Quantum bond vibrations in the dianion of pentadienyl, C₅H₇²⁻

In a Su–Schrieffer–Heeger model without Coulomb terms, 7 π electrons in all, each of spin ½, move on 5 carbon atoms, bonded along 1–2–3–4–5. The one-electron matrix h has −t on each of the 4 bonds, and each t is the coordinate of its own untruncated oscillator, with the potential (t − 1)²/κ and the quantum ω. In units of an unstrained bond's hopping, κ = 0.8 and ω = 0.2. Enclose the ground energy E, counted from the free oscillators' zero-point energy.

Bounds are rounded outwards (lower ones down, upper ones up), and both terms of a bond's energy are rounded so as to lower it. The tables' gaps come from the printed numbers.

At t = 1, det(x + h) = x(x − 1)(x + 1)(x² − 3). The occupied Hückel levels are −1.732, −1.000, 0, 1.000, the last singly, which give −4.464. A Lewis structure that doubles 2–3, at t = 1.8, gives E ≤ −1·2.8 = −2.8.

At any geometry the electrons' energy is at least −tr|X| + 2μ, with X = h − μ, and tr|X| ≤ tr(A + XA⁻¹X)/2 for every matrix A > 0. That is quadratic in the t's, so H lies above a set of softened harmonic oscillators. For μ = 0 and a diagonal A, each atom adds −A/2. A bond gains −ct², with c the mean of 1/A on its two atoms, and its ground energy is −c/(1 − κc) + (ω/2)(√(1 − κc) − 1).
A = 2.1, as in McClelland's bound, gives E ≥ −5·1.05 − 4(0.7693 + 0.0214) = −8.4128. Better, take A = 1.7 on the two atoms with one bond and 2.3 on the three atoms with two bonds:
two bonds of type 1–2: c = 200/391, 1 − κc = 231/391, energy −0.8659 − 0.0232
two bonds of type 2–2: c = 10/23, 1 − κc = 15/23, energy −0.6667 − 0.0193
So E ≥ −(2·1.7 + 3·2.3)/2 − 2·0.8891 − 2·0.686 = −8.3002.

From above, relaxing the bonds to t = 1 + κp, with p the bond order, moves the levels to −2.52, −1.43, 0, 1.43, at an elastic cost of 0.998. From the unrounded levels, that determinant gives E ≤ −5.462, and mixing in states with one phonon and one electron–hole pair gives E ≤ −5.499 (10 ms). The tables give upper minus lower bound relative to the upper bound's gain over Hückel, here 1.035. The choice A = |X|, with μ at the Fermi level, makes the inequality exact at one geometry, but here μ lies on the half-filled level, so |X| is singular. The first two rows are worked above, and the last bound is a separate certificate with a full matrix A.
A | E ≥ | gap
a number | −8.4128 | 282%
by number of bonds | −8.3002 | 271%
optimized (6 ms) | −5.861 | 35%

The optimized A leaves frequencies of 0.39, 0.41, 0.43, 0.73 times ω. Against the determinant it loses 0.399, 49% of that in the potential's minimum and 51% in zero-point energy, while the phonon admixture gains 0.037. Uncertified:
bonds | relaxed t | mean t in the lower bound
1–2, 4–5 | 1.43 | 1.42
2–3, 3–4 | 1.47 | 1.45

one change | range of relaxed t | E ≥, optimized A | E ≤ | gap
ω = 0.03 | as above | −5.656 | −5.468 | 19%
ω = 0.3 | as above | −5.957 | −5.514 | 42%
ω = 0.5 | as above | −6.126 | −5.541 | 54%
ω = 1 | as above | −6.483 | −5.589 | 79%
κ = 0.1 | 1.05 to 1.06 | −4.693 | −4.595 | 75%
κ = 0.2 | 1.11 to 1.12 | −4.872 | −4.725 | 56%
κ = 0.3 | 1.16 to 1.17 | −5.043 | −4.855 | 48%
κ = 1.2 | 1.64 to 1.70 | −6.507 | −6.010 | 32%
κ = 1.5 | 1.79 to 1.88 | −6.996 | −6.391 | 31%